Certified correlations of a spin-½ Heisenberg strip with two sites and two triangles per cell

Each cell n ∈ ℤ has spins aₙ and bₙ of length ½ (ħ = 1), and

H = Σₙ [aₙ·bₙ + bₙ·aₙ₊₁ + 0.5 aₙ·aₙ₊₁ + aₙ·aₙ₊₂].

Bound the mean of O = aₙ·bₙ₊₁, averaged over n, in every ground state, and then other correlations.

Bounds are rounded outwards (lower ones down, upper ones up). Widths come from the printed bounds.

The spectrum of O runs from −0.75 to 0.25. A matrix-product state of bond dimension χ = 48 has energy at most U = −0.9139 per cell. A ground state of H is a trial state for H + tΣₙO, so if that operator's energy is at least L(t), then t⟨O⟩ ≥ L(t) − U.

For t = 1, that operator is the sum of the translates of

K = 0.78 a₁·b₁ + 0.22 a₂·b₂ + 0.22 b₁·a₂ + 0.78 b₂·a₃ + 0.28 a₁·a₂ + 0.22 a₂·a₃ + a₁·a₃ + a₁·b₂.

The sectors of K begin at −1.1761 for total spin ½, −0.869 for 3/2 and 1.125 for 5/2. So ⟨O⟩ ≥ (−1.177 + 0.9139)/1 ≥ −0.264.

Averaged over translations, any state's density matrix on the consecutive sites a₁, b₁, a₂, b₂, a₃, b₃, a₄, b₄, a₅, b₅ (written a₁…b₅) has equal marginals on its first and last eight spins. Minimizing the energy over all such matrices, at round values of t picked with hindsight from the optimization below, gives:

t | L(t) | ⟨O⟩
−5 | −2.121 | ≤ 0.242
−2 | −1.390 | ≤ 0.239
−1 | −1.155 | ≤ 0.242
0.2 | −0.9503 | ≥ −0.182
0.5 | −0.956 | ≥ −0.085
1 | −1.019 | ≥ −0.106

With t optimized for each side, and shown rounded, the interval closes as follows. Each row rests on separate certificates, which are not printed. At infinite t, H drops out, which leaves a bound on O alone, such as an end of its spectrum. Widths are fractions of the operator's spectral range.

best cluster tried of each length, by L(0) | L(0) | best t (lower, upper) | ⟨O⟩ | width | time
a₁…a₃ | −1.181 | 1.417, −∞ | −0.253 to 0.25 | 50% | 0.04 s
a₁…b₃ | −1.114 | 1.76, −∞ | −0.250 to 0.25 | 50% | 0.06 s
a₁…a₄ | −1.100 | 0.894, −∞ | −0.155 to 0.25 | 41% | 0.06 s
a₁…b₄ | −1.100 | 0.968, −∞ | −0.141 to 0.25 | 39% | 0.1 s
a₁…a₅ | −0.971 | 0.56, −2.5 | −0.083 to 0.242 | 33% | 0.2 s
a₁…b₅ | −0.962 | 0.56, −1.8 | −0.083 to 0.238 | 32% | 0.7 s

Without any U, a₁…b₅ allows −0.75 to 0.25; with U = −0.603 (χ = 1), −0.366 to 0.25; with U = −0.792 (χ = 2), −0.223 to 0.25; with U = −0.878 (χ = 4), −0.137 to 0.249; with U = −0.893 (χ = 8), −0.116 to 0.246.

The same method bounds other means. The last two columns, from the density matrix that gives L(0) and from the trial state, are uncertified.

operator | spectral range | proved on a₁…b₅ | width | at L(0) | trial state
aₙ·bₙ | 1 | −0.633 to −0.046 | 59% | −0.345 | −0.423
bₙ·aₙ₊₁ | 1 | −0.633 to −0.047 | 59% | −0.340 | −0.224
aₙ·aₙ₊₁ | 1 | −0.069 to 0.100 | 17% | 0.049 | 0.022
aₙ·aₙ₊₂ | 1 | −0.419 to −0.177 | 24% | −0.301 | −0.279
bₙ·bₙ₊₁ | 1 | −0.080 to 0.122 | 20% | 0.052 | 0.032
aₙ·bₙ₊₁ | 1 | −0.083 to 0.238 | 32% | 0.098 | 0.077
bₙ·aₙ₊₂ | 1 | −0.083 to 0.235 | 32% | 0.099 | 0.142
bₙ·bₙ₊₂ | 1 | −0.417 to −0.032 | 39% | −0.297 | −0.251
aₙ·bₙ₊₂ | 1 | −0.014 to 0.25 | 26% | 0.218 | 0.178

The signs of ⟨aₙ·aₙ₊₁⟩, ⟨bₙ·bₙ₊₁⟩, ⟨aₙ·bₙ₊₁⟩, ⟨bₙ·aₙ₊₂⟩ and ⟨aₙ·bₙ₊₂⟩ stay open.